The 6dπ level of SiH¹⁴⁺ at R = 5 bohr

An electron in ℝ³ has H = −½Δ − 14/r_A − 1/r_B in atomic units, with A and B fixed 5 apart. In ξ = (r_A+r_B)/5 and η = (r_B−r_A)/5, 6dπ has axial angular momentum m = 1, 3 nodes in ξ and one node in η. We enclose the 6dπ eigenvalue E.

Bounds are rounded outwards (lower ones down, upper ones up). Gaps and percentages come from the printed numbers, unless stated otherwise.

At R = 0 the level is the 6d state of charge 15, at −25/8. 5pπ and 6dπ never cross, so at large R they end at −98/25 (n = 5 on A) and −49/18 (n = 6 on A), 6dπ with parabolic numbers n₁ = 3, n₂ = 1. The multipole series −49/18 − 1/R + 9/(7R²) + 99/(98R³) estimates −2.863, without proof.

With E = −(2/25)p², 2r_Ar_B(H−E) splits into
X = −∂(ξ²−1)∂ + 1/(ξ²−1) + p²(ξ²−1) − 75ξ on ξ > 1 and Y = −∂(1−η²)∂ + 1/(1−η²) + p²(1−η²) − 65η on |η| < 1.
Let α be X's fourth eigenvalue, and β Y's second. Both grow with p, and they cancel at the p of 6dπ. So any p and λ with α ≥ λ ≥ −β prove E ≥ −(2/25)p², and the reverse inequalities prove the reverse.

For a lower bound take p = 6.05 and λ = 5.5, and put ν = 75/2p = 750/121 and x = 12.1(ξ−1). Expand in Laguerre functions, f = √x e^(−x/2) Σ cₖLₖ⁽¹⁾(x), whose squared norms go as the binomials C(k+1,1). X is the diagonal 24.2(k+1) − ν(ν−1) − 75, plus D†D with D = x d/dx + x/2 − 629/121, minus 6.05/(x+24.2). D†D is a sum of squares that link neighbouring k. The last term is −1/4 plus more squares, since f²x/(x+24.2) is the minimum of (f−d)² + xd²/24.2 over a second series d with coefficients dₖ. Dropping the squares that reach k ≥ 5 can only lower X − 5.5. It leaves a diagonal tail ≥ 32.2 and this form, exact in the proof and rounded here:
−88.77c₀² − 129.1c₁² − 121.1c₂² − 64.68c₃² + 40.14c₄² + (4.698c₀ + 2c₁)² + 2(3.698c₁ + 3c₂)² + 3(2.698c₂ + 4c₃)² + 4(1.698c₃ + 5c₄)² + 0.25(c₀ − d₀)² + 0.5(c₁ − d₁)² + 0.75(c₂ − d₂)² + (c₃ − d₃)² + 1.25(c₄ − d₄)² + 0.02066(d₀ − d₁)² + 0.06198(d₁ − d₂)² + 0.1240(d₂ − d₃)² + 0.2066(d₃ − d₄)².
Gaussian elimination, here and below on the exact form, gives the pivots 0.271 (d₀), −66.7 (c₀), 0.581 (d₁), −96.4 (c₁), 0.929 (d₂), −76.0 (c₂), 1.31 (d₃), 8.81 (c₃), 1.42 (d₄), 10.2 (c₄). Each negative one counts an eigenvalue under λ, and with 3 negative pivots, α ≥ 5.5.

On series Σ (2l+1)uₗPₗ⁽¹⁾(η) of associated Legendre functions, Y + 5.5 has the form Σ C(l+1,2)[(2l+1)(l²+l−59.5)uₗ² + 65(l+2)(uₗ−uₗ₊₁)² + 36.6025(l+2)(l+3)(uₗ−uₗ₊₂)²/(2l+3)]. Dropping the squares that reach l ≥ 10 leaves a tail ≥ 50.5 and this symmetric 9×9 band matrix:
l | diagonal | to l+1 | to l+2 | pivot
1 | 110.3 | −195 | −87.85 | 110
2 | 486.2 | −780 | −313.7 | 142
3 | 1555 | −1950 | −732.1 | −4690
4 | 4006 | −3900 | −1398 | 6759
5 | 8955 | −6825 | −2365 | 7485
6 | 18055 | −10920 | −3690 | 10247
7 | 33621 | −16380 | −5426 | 15636
8 | 51120 | −23400 | – | 21141
9 | 54903 | – | – | 8311
With one negative pivot, β ≥ −5.5 and E ≥ −(2/25)(6.05)² ≥ −2.929.

For an upper bound keep every square, but set the coefficients with k ≥ 5 or l ≥ 10 to zero, which can only raise α and β. At p = 5.97, λ = 4 and ν = 1250/199, X − 4 gives
−88.54c₀² − 129.3c₁² − 122.4c₂² − 67.62c₃² + 34.88c₄² + (4.781c₀ + 2c₁)² + 2(3.781c₁ + 3c₂)² + 3(2.781c₂ + 4c₃)² + 4(1.781c₃ + 5c₄)² + 5(0.7814c₄)² + 0.25(c₀ − d₀)² + 0.5(c₁ − d₁)² + 0.75(c₂ − d₂)² + (c₃ − d₃)² + 1.25(c₄ − d₄)² + 0.02094(d₀ − d₁)² + 0.06281(d₁ − d₂)² + 0.1256(d₂ − d₃)² + 0.2094(d₃ − d₄)² + 0.3141d₄²,
with pivots 0.271 (d₀), −65.7 (c₀), 0.582 (d₁), −95.3 (c₁), 0.932 (d₂), −75.6 (c₂), 1.32 (d₃), 7.98 (c₃), 1.74 (d₄), −20.1 (c₄), so α < 4. Y + 4 gives Σ C(l+1,2)[(2l+1)(l²+l−61)uₗ² + 65(l+2)(uₗ−uₗ₊₁)² + 35.6409(l+2)(l+3)(uₗ−uₗ₊₂)²/(2l+3)]:
l | diagonal | to l+1 | to l+2 | pivot
1 | 103.5 | −195 | −85.54 | 104
2 | 455.5 | −780 | −305.5 | 88.2
3 | 1470 | −1950 | −712.8 | −8638
4 | 3826 | −3900 | −1361 | 5909
5 | 8626 | −6825 | −2303 | 6647
6 | 17511 | −10920 | −3593 | 8453
7 | 32786 | −16380 | −5283 | 10230
8 | 57533 | −23400 | – | 8071
9 | 95735 | – | – | −57368
With 2 negative pivots, β < −4 and E < −2.851.

Keeping N Laguerre and L Legendre terms, and tuning p, gives these bounds on E. The spreads are the distances between the two bounds on α, and on β, at the true p.
N | L | α spread | β spread | lower | upper | gap/(−E) | time
0 | 0 | – | – | −6.74 | none | – | 6 ms
5 | 3 | 0.04 | 84 | −4.94 | −1.81 | 109% | 10 ms
5 | 5 | 0.04 | 32 | −3.72 | −2.48 | 43% | 8 ms
5 | 7 | 0.04 | 10 | −3.17 | −2.79 | 13% | 9 ms
5 | 9 | 0.04 | 1 | −2.911 | −2.866 | 1.6% | 9 ms
5 | 11 | 0.04 | 0.03 | −2.8746 | −2.8721 | 0.087% | 9 ms
6 | 13 | 2×10⁻⁵ | 0.0004 | −2.872873 | −2.872858 | 0.00052% | 7 ms
6 | 15 | 2×10⁻⁵ | 3×10⁻⁶ | −2.87286025 | −2.87285957 | 2.4×10⁻⁵% | 10 ms
8 | 17 | 2×10⁻⁹ | 8×10⁻⁹ | −2.87285982662 | −2.87285982627 | 1.2×10⁻⁸% | 10 ms
The first row, with no squares, solves 16p + 37.5/p − 1406.25/p² = 134.25. With long cuts but one whole group of squares omitted, the bound is −4.48 without 65(1−η) (56% too low), −3.64 without p²(1−η²) (27% too low), −3.39 without D†D (18% too low) and −2.8747 without the differences of the dₖ (0.064% too low). The estimate −2.863 was 0.34% too high.

Uncertified, the eigenfunctions of X and Y for 6dπ have ⟨ξ⟩ = 1.645, ⟨ξ²⟩ = 2.987, ⟨η⟩ = 0.729 and ⟨η²⟩ = 0.565. So ⟨1/r_A⟩ = (2/5)(1.645 + 0.729)/(2.987 − 0.565) = 0.392, ⟨1/r_B⟩ = (2/5)(1.645 − 0.729)/(2.987 − 0.565) = 0.151. Their unrounded values give ⟨−½Δ⟩ = 2.76 and, by the virial theorem, dE/dR = 0.022.

Changing B's charge at R = 5, cuts that reach a gap of 0.01% before rounding give:
Z_B | p | N | L | E
0 | 5.8 | 6 | 12 | [−2.7224, −2.7222]
0.25 | 5.9 | 6 | 12 | [−2.7600, −2.7597]
0.5 | 5.9 | 6 | 12 | [−2.7976, −2.7973]
0.75 | 6.0 | 6 | 12 | [−2.8353, −2.8350]
1 | 6.0 | 6 | 12 | [−2.8730, −2.8728]
1.25 | 6.0 | 6 | 12 | [−2.9109, −2.9106]
1.5 | 6.1 | 6 | 12 | [−2.9488, −2.9485]